The ground-state spin of Fe₆ as a sulfide-bridged prismane

All 6 sites are Fe³⁺ (s = 5/2). H = Σ J Sᵢ·Sⱼ over 12 bonds (model values, cm⁻¹):
J = 400 on 1–2, 1–3, 1–5, 1–6, 2–3, 2–6, 4–5, 4–6, 5–6
J = 300 on 2–4, 3–4, 3–5
Without diagonalizing, which total spin from 0 to 15 has the least energy E(S)? M is the total Sᶻ.

Bounds are rounded outwards (lower ones down, upper ones up). Differences and the percentage come from the printed bounds.

Lieb–Mattis fails on the loop 1–2–3–1, with its 3 antiferromagnetic bonds. A best collinear state turns 3, 5, 6 down and frustrates 1–2, 2–4, 3–5, 5–6, for an energy −28125 + 2×8750 = −10625 and |M| = 0.

S(A) sums the spins on the sites A, and a ⊗ b → c gives the sizes of two spins and of their sum. In a coupled state Sᵢ acts as gᵢS(A) (projection theorem), with g = 1 at first. Joining A to B adds the energy K times the product S(A)·S(B), where K = Σ J gᵢgⱼ over the bonds between them:
  Align S(1,4) to 5: g = 1/2.
  Align S(2,5) to 5: g = 1/2.
  Align S(3,6) to 5: g = 1/2.
  S(2,5) with S(3,6), 5 ⊗ 5 → 5: product (30 − 30 − 30)/2 = −15, K = 3×400×(1/2)×(1/2) + 300×(1/2)×(1/2) = 375, energy −5625; g scales by 1/2 and 1/2.
  S(1,4) with S(2,3,5,6), 5 ⊗ 5 → 0: product (0 − 30 − 30)/2 = −30, K = 6×400×(1/4)×(1/2) + 2×300×(1/4)×(1/2) = 375, energy −11250.
So min E ≤ −5625 − 11250 = −16875, with S = 0. A matrix-product state certifies E(0) ≤ −16971. Any sector with a lower bound above that is out.

Split H − 1862.5M into solvable pieces, whose minima add up to a lower bound. M′ is a piece's own M:
  50 S₂·S₃ − 100M′ is least at 5/2 ⊗ 5/2 → 1: 50×(−7.75) − 100×1 = −487.5; likewise S₄·S₅
  100 S(1,2,3)² − 500M′ is least at spin 3/2: 100×3.75 − 500×(3/2) = −375; likewise S(4,5,6)²
  100 S(1,2,6)² − 412.5M′ is least at spin 3/2: 100×3.75 − 412.5×(3/2) = −243.75; likewise S(1,5,6)²
  87.5 S(1,3,5)² − 437.5M′ is least at spin 3/2: 87.5×3.75 − 437.5×(3/2) = −328.125; likewise S(2,4,6)²
  62.5 S(2,3,4)² − 312.5M′ is least at spin 3/2: 62.5×3.75 − 312.5×(3/2) = −234.375; likewise S(3,4,5)²
  25 S(1,4)·S(3,5) − 100M′ is least at 5 ⊗ 5 → 3: 25×(−24) − 100×3 = −900; likewise S(2,4)·S(3,6)
Bonds in several pieces get their full J: 2×200 = 400 on 1–2, 1–6; 200 + 175 + 25 = 400 on 1–3, 1–5; 200 + 125 + 50 + 25 = 400 on 2–3; 175 + 125 = 300 on 2–4; 2×125 + 2×25 = 300 on 3–4 (and bonds equivalent by symmetry). The pieces' fields total 500 + 437.5 + 2×412.5 + 100 = 1862.5 on 1, 6; 500 + 437.5 + 412.5 + 312.5 + 2×100 = 1862.5 on 2, 5; 500 + 437.5 + 2×312.5 + 3×100 = 1862.5 on 3, 4. Subtract the squares' s(s+1) terms, 18375. The sum is −2×487.5 − 2×375 − 2×243.75 − 2×328.125 − 2×234.375 − 2×900 − 18375 = −23512.5, so at M = S, E(S) ≥ −23512.5 + 1862.5S. That reaches −16971 at S ≈ 3.51, and excludes S ≥ 4.

A moment bound minimizes ⟨H⟩ requiring only ⟨O†O⟩ ≥ 0 for spin polynomials O of a given degree (at degree 3, scalars and vectors on connected sites), and that S² acts as S(S+1) in the moments used. Optimality adds two facts about a sector's lowest state: ⟨[H, Sᵢ·Sⱼ×Sₖ]⟩ = 0, and ⟨[O, [H, O]]⟩ ≥ 0 for O = Σ c Sᵢ·Sⱼ. Certified bounds on E(S) (costs are for S = 0), with a dash where one wasn't run:
S | multiplets | degree 1 (9 moments, <0.1 s) ≥ | degree 2 (75, <0.1 s) ≥ | + optimality (75, <0.1 s) ≥ | + degree 3 (415, 6 s) ≥ | trial ≤
0 | 111 | −19776 | −16981 | −16979 | −16972 | −16971
1 | 315 | −19417 | −16618 | −16615 | −16606 | −16605
2 | 475 | −18681 | −15882 | – | – | –
3 | 575 | −17572 | −14773 | – | – | –
The spins not listed are already excluded.

Degree 1 removes none; degree 2 removes S = 1, 2 and 3. E(0) is enclosed to 1 cm⁻¹ (0.0059% of 16971). So the ground state has S = 0, as the collinear state suggests. The lowest level of another spin lies between −16606 + 16971 = 365 and −16605 + 16972 = 367 cm⁻¹ higher.

Uncertified, symmetrized ⟨Sᵢ·Sⱼ⟩ at S = 0 in the last relaxation (trial state in brackets), for one bond of each symmetry class: −2.86 (−2.86) on 1–2, −3.86 (−3.86) on 1–3, −4.56 (−4.56) on 1–5, −3.72 (−3.72) on 1–6, −4.61 (−4.61) on 2–3, −2.72 (−2.72) on 2–4, −3.80 (−3.80) on 3–4.